The low levels of Li₂He₃H₂¹³⁺ as a piece of the diamond lattice

Nuclei 1–7, of charges 2, 3, 1, 2, 3, 1, 2, are fixed at (0,2,1), (1,1,0), (1,3,2), (2,0,1), (3,1,2), (3,3,0) and (4,2,1), in units of 0.8/√3. An electron in ℝ³, at distances r₁, …, r₇ from them, has H = −½Δ − 2/r₁ − 3/r₂ − 1/r₃ − 2/r₄ − 3/r₅ − 1/r₆ − 2/r₇ in atomic units. Which levels lie below −9.68, and in what order?

Bounds are rounded outwards (lower ones down, upper ones up). Gaps come from the printed bounds.

The point group C₂ makes the sites within {1,7}, {2,5} and {3,6} equivalent. Its 2 symmetry sectors are named here by a function that belongs to each, about the centroid, (s) being the invariant one. The second level of (s) is called 2(s). One s orbital on each of the 7 sites spans 4×(s) and 3×(x), and the 21 p orbitals span 10×(s) and 11×(x).

The table gives the distances Rᵢⱼ and, from their unrounded values, the potential of the other charges Zⱼ and ⟨H⟩ (rounded up) in each nucleus's own 1s orbital.
site | to 1 | to 2 | to 3 | to 4 | to 5 | to 6 | to 7 | Σ Zⱼ/Rᵢⱼ | 1s energy
1 | 0 | 0.8 | 0.8 | 1.31 | 1.53 | 1.53 | 1.85 | 10.2 | −11.6
2 | 0.8 | 0 | 1.31 | 0.8 | 1.31 | 1.31 | 1.53 | 10.1 | −14.4
3 | 0.8 | 1.31 | 0 | 1.53 | 1.31 | 1.31 | 1.53 | 10.5 | −8.84
4 | 1.31 | 0.8 | 1.53 | 0 | 0.8 | 1.53 | 1.31 | 11.9 | −13.0

By Birman–Schwinger, the levels below −(4.4)²/2 are as many as the eigenvalues above 4.4 of Σ ZᵢPᵢₙ/n, where Zᵢ is site i's charge and Pᵢₙ projects on its shell n of Sturmians (hydrogen orbitals with exponent 4.4) in the inner product of −½Δ + 9.68. Past shell N, replacing 1/n by 0 can only lower that count, and by 1/(N+1) only raise it. The larger count is finite once 14/(N+1) < 4.4, from N = 3 on. Interval arithmetic gives these numbers of levels in each sector, and of states in all:
N | (s) | (x) | states | time
2 | ≥1 | ≥0 | ≥1 | 8 ms
3 | 1–6 | 0–5 | 1–11 | 20 ms
4 | 2–4 | 1–2 | 3–6 | 40 ms
6 | 2–3 | 2 | 4–5 | 0.2 s
8 | 3 | 2 | 5 | 1.1 s
So exactly 5 states, not counting spin, lie below −9.68.

Moving the exponent from 4.4 until a count changes encloses each level E.
level | N=4 (0.3 s) | N=6 (0.6 s) | N=9 (5.4 s) | functions | last gap/(−E)
1(s) | [−16.5, −14.3] | [−15.94, −15.50] | [−15.82, −15.69] | 1000 | 0.8%
2(s) | [−12.4, −10.0] | [−11.84, −11.47] | [−11.756, −11.679] | 1000 | 0.7%
3(s) | [−11.8, −7.0] | [−10.52, −9.52] | [−10.25, −10.00] | 1000 | 3%
1(x) | [−15.4, −11.5] | [−14.47, −13.68] | [−14.26, −14.02] | 995 | 2%
2(x) | [−12.0, −9.5] | [−11.32, −10.88] | [−11.21, −11.10] | 995 | 1%
Of 6 pairs of levels in different sectors, these columns order 1, 6 and 6. N = 9 proves 1(s) < 1(x) < 2(s) < 2(x) < 3(s).

The first excitation, to 1(x), costs between 1.43 and 1.80.

With all lengths times 0.5, N = 9 gives 1(s) in [−26.368, −26.320], 1(x) in [−20.049, −19.960], 2(s) in [−16.942, −16.908], 2(x) in [−16.042, −16.007] and 3(s) in [−12.120, −12.092]. So these levels have the same order at both sizes.